Lowest energy at 4 flux quanta per cell in a hexagonal lattice with plane group p3m1

A spinless charge in the infinite plane has H = (−i∇ − A)² + V, with

V = −0.1 C₁ + 0.1 C₂
C₁ = cos(2x − y) + cos(x − 2y) + cos(x + y)
C₂ = sin 2x − sin 2y − sin(2x − 2y)

The coordinates are the phases bᵢ·r of the cell's reciprocal basis, so ∇² = ∂x² + ∂x∂y + ∂y², with energies in units of ħ²b₁²/2m. Reciprocal vectors G = (h, j) have integer entries, and |G|² = h² + hj + j². Lengths are in units of 1/b₁. The field B = curl A is uniform, and B times the cell's area is 2π × 4. Bound the bottom E₀ of the spectrum.

Bounds are rounded outwards (lower ones down, upper ones up) unless marked ≈, and the factors exp(−X/2) and √(1 − exp(−X)) below are rounded up. Percentages come from the printed numbers.

The cell's area is 4π²/√0.75, so B ≈ 0.551329, and without V the Landau levels are (2n + 1)B. Term by term V ≥ −(0.1×3 + 0.1×3) = −0.6, and subdividing the cell proves V ≥ v = −0.56. Hence E₀ ≥ B + v ≥ −0.0087. By the diamagnetic inequality, E₀ is also at least its value with no field, which plane waves put above −0.0090. To mix the two, let K = (−i∇ − A)² ≥ B and write H = 0.8K + (0.2K + V). The bracket is at least the bottom of −0.2∇² + V, which plane waves put above −0.0633. So E₀ ≥ 0.8B − 0.0633 ≥ 0.3777, better than either.

Let P project on the lowest Landau level. It turns a wave exp(iG·r) into exp(−X/2) times a unitary, with X = |G|²/2B. These are the waves of V and V²:

wave | G² | sum of coefficients' sizes ≤ | X | exp(−X/2) ≤
C₁ | 3 | 3 | 2.72 | 0.257
C₂ | 4 | 3 | 3.628 | 0.164
C₃ = sin x − sin y − sin(x − y) | 1 | 3 | 0.907 | 0.636
C₄ = cos 2x + cos 2y + cos(2x − 2y) | 4 | 3 | 3.628 | 0.164
C₅ = sin(3x − 2y) − sin(3x − y) + sin(2x − 3y) − sin(2x + y) − sin(x − 3y) + sin(x + 2y) | 7 | 6 | 6.35 | 0.042
C₆ = cos 3x + cos 3y + cos(3x − 3y) | 9 | 3 | 8.16 | 0.017
C₇ = cos(4x − 2y) + cos(2x − 4y) + cos(2x + 2y) | 12 | 3 | 10.9 | 0.005
C₈ = sin(4x − 3y) − sin(4x − y) + sin(3x − 4y) − sin(3x + y) − sin(x − 4y) + sin(x + 3y) | 13 | 6 | 11.8 | 0.003
C₉ = cos 4x + cos 4y + cos(4x − 4y) | 16 | 3 | 14.5 | 0.001

So ‖PVP‖ ≤ 0.3×0.257 + 0.3×0.164 = 0.1263. Each wave leaks out of the level with amplitude √(1 − exp(−X)), so the squared coupling to higher levels is at most (0.3×0.967 + 0.3×0.987)² ≤ 0.3437. It's also at most ‖PV²P‖, and
V² = 0.03 + 0.01 C₁ + 0.02 C₃ − 0.01 C₄ − 0.01 C₅ + 0.01 C₆ + 0.015 C₇ + 0.01 C₈ − 0.005 C₉
makes that at most 0.03 + 0.03×0.257 + 0.06×0.636 + 0.03×0.164 + 0.06×0.042 + 0.03×0.017 + 0.045×0.005 + 0.06×0.003 + 0.015×0.001 ≤ 0.0843. The two blocks of H are at least B − 0.1263 ≥ 0.42502 and 3B + v ≥ 1.09398. The 2×2 matrix with that diagonal and squared coupling 0.0843 gives E₀ ≥ 0.3165, which is no improvement. From above, the level's Gaussian state damps each wave by exp(−X). Centred at (2/3, 4/3)π, where C₁ ≈ 3.00 and C₂ ≈ −2.60, it gives E₀ ≤ 0.5247.

The unitaries for (1, 0) and (0, 1) commute up to exp(±2πi × 1/4), so they reduce to 4×4 clock and shift matrices, times phases exp(iθ₁) and exp(iθ₂). Now let P keep N levels. At each θ, Ritz's method gives an upper bound. Any E < (2N + 1)B + v is a lower one if no eigenvalue falls below it on subtracting [PV²P − (PVP)²]/[(2N + 1)B + v − E] (Schur). The best state's energy is stationary in θ, so a grid of half-spacing δ misses it by at most ½Σ|V(G)|(|h| + |j|)²δ² ≈ 2.30δ², an allowance that the lower bounds include.

N | (2N + 1)B + v | E₀ ≥ | E₀ ≤ | width/(B − E₀) | allowance for θ | time
1 | 1.09 | 0.4412 | 0.5010 | 109% | 0.00049 | 1.1 s
2 | 2.20 | 0.4857 | 0.5001 | 26% | 5.4×10⁻⁵ | 2.4 s
4 | 4.40 | 0.4948 | 0.4975 | 4.9% | 0.00049 | 1.3 s
8 | 8.81 | 0.49579 | 0.49649 | 1.3% | 0.00049 | 2.2 s
20 | 22.04 | 0.49580 | 0.49630 | 0.91% | 0.00049 | 11 s

So 0.49580 ≤ E₀ ≤ 0.49630, and the lattice lowers the energy by between 0.05502 and 0.05553. The table's percentages take B − E₀ as 0.05502. The lowest level's upper bound alone finds 91% of the proved 0.05502. At other fields:

flux quanta | B | E₀ | B − E₀
0 | 0 | [−0.0090, −0.0089] | [0.0089, 0.0090]
2 | 0.27566 | [0.2507, 0.2510] | [0.0246, 0.0250]
4 | 0.551329 | [0.49580, 0.49630] | [0.05502, 0.05553]
8 | 1.10266 | [0.9606, 0.9609] | [0.1417, 0.1421]